Hydrogen in a spherical cavity with a Neumann wall: Temple and Lehmann bounds

In atomic units, H = −½∇² − 1/r acts in the 3D continuum region r < 5, with ∂ψ/∂r = 0 at r = 5. Enclose E, the lowest level with ℓ = 0. Levels are counted within that sector.

Bounds, including intermediate ones, are rounded outwards (lower ones down, upper ones up). Gaps and percentages come from the printed numbers.

If E < ρ ≤ E₂, the second level, then (H − E)(H − ρ) ≥ 0. That gives Temple's E ≥ ⟨H⟩ − variance/(ρ − ⟨H⟩) whenever ⟨H⟩ < ρ. A polynomial with one node whose local energy Hψ/ψ is proved to exceed −0.177 shows that E₂ does too. Rounding down, take ρ = −0.18.

Put r = 5x and write the radial function as f(x). On 0 < x < 1,
  Hf = [−x f″ − 2f′ − 10f]/(50x).
The measure is x² dx, and f needs f′(1) = 0. The first four basis functions are
  f₁ = 1,  Hf₁ = −(1/5)/x
  f₂ = 2x − x²,  Hf₂ = −(2/25)/x − 7/25 + (1/5)x
  f₃ = 3x² − 2x³,  Hf₃ = −9/25 − (3/25)x + (2/5)x²
  f₄ = 4x³ − 3x⁴,  Hf₄ = −(24/25)x + (2/5)x² + (3/5)x³
i, j | ⟨fᵢ, fⱼ⟩ | ⟨fᵢ, Hfⱼ⟩ | ⟨Hfᵢ, Hfⱼ⟩
1, 1 | 1/3 | −1/10 | 1/25
1, 2 | 3/10 | −1/12 | 23/750
2, 2 | 29/105 | −53/750 | 91/3750
1, 3 | 4/15 | −7/100 | 3/125
2, 3 | 1/4 | −157/2625 | 37/1875
3, 3 | 29/126 | −44/875 | 741/43750
1, 4 | 5/21 | −3/50 | 1/50
2, 4 | 19/84 | −1079/21000 | 443/26250
3, 4 | 19/90 | −179/4200 | 1331/87500
4, 4 | 97/495 | −37/1050 | 639/43750

Alone, f₁ has ⟨H⟩ = −3/10 ≈ −0.300 and variance 0.03000. Subtracting 0.03000/0.12 ≈ 0.250 gives E ≥ −0.550.
The 2×2 secular equation 1300ε² + 740ε + 77 = 0 has roots −0.43217 and −0.13705 (rounded up), so E ≤ −0.43217. Lehmann's vector, which maximizes the Temple bound, is near
  f = f₁ + f₂ = 1 + 2x − x²,
  Hf = −(7/25)/x − 7/25 + (1/5)x,
with ⟨H⟩ = −1771/6350 ≈ −0.2789 and variance 0.02606. Subtracting 0.02606/0.0989 ≈ 0.2635 gives E ≥ −0.543.
The 3×3 secular equation 13750ε³ + 1925ε² − 3580ε − 603 = 0 has roots −0.48903, −0.17208 and 0.52112 (rounded up), so E ≤ −0.48903. Lehmann's vector is near
  f = f₁ − 3f₂ + f₃ = 1 − 6x + 6x² − 2x³,
  Hf = (1/25)/x + 12/25 − (18/25)x + (2/5)x²,
with ⟨H⟩ = −531/2225 ≈ −0.23865 and variance 0.017149. Subtracting 0.017149/0.05865 ≈ 0.2924 gives E ≥ −0.532.
The 4×4 secular equation 1375000ε⁴ − 2145000ε³ − 769050ε² + 546210ε + 106953 = 0 has roots −0.50434, −0.17601, 0.50487 and 1.7356 (rounded up), so E ≤ −0.50434. Lehmann's vector is near
  f = f₁ + f₂ + 3f₃ − 2f₄ = 1 + 2x + 8x² − 14x³ + 6x⁴,
  Hf = −(7/25)/x − 34/25 + (44/25)x + (2/5)x² − (6/5)x³,
with ⟨H⟩ = −65208/240325 ≈ −0.2713 and variance 0.02327. Subtracting 0.02327/0.0913 ≈ 0.255 gives E ≥ −0.527.

More polynomials close the gap, which is given relative to Δ = E₂ − E ≈ 0.330:
functions | Ritz upper | Temple with Ritz's vector | Lehmann lower | gap/Δ | seconds
1 | −0.29 | −0.55 | −0.55 | 0.79 | 0.001
2 | −0.43 | −0.84 | −0.55 | 0.36 | 0.002
3 | −0.489 | −0.722 | −0.527 | 0.12 | 0.003
4 | −0.504 | −0.555 | −0.526 | 0.067 | 0.003
6 | −0.50615 | −0.50654 | −0.50637 | 6.7e-4 | 0.006
8 | −0.50615836 | −0.50615899 | −0.50615866 | 9.1e-7 | 0.009
11 | −0.5061583738064 | −0.5061583738121 | −0.5061583738086 | 6.7e-12 | 0.02

At ρ = −0.18, raising the lower bound from −0.526 to −0.5061583738086 closes 90% of the 4-function gap.

Local-energy bounds on the same level as the outer wall moves:
outer wall's r | lower | upper
3.5 | −0.55855 | −0.55854
4.5 | −0.51376 | −0.51375
5 | −0.50616 | −0.50615
6.5 | −0.50048 | −0.50047
Enlarging the cavity from 3.5 to 4.5 raises the level, which couldn't happen with ψ = 0 on that wall.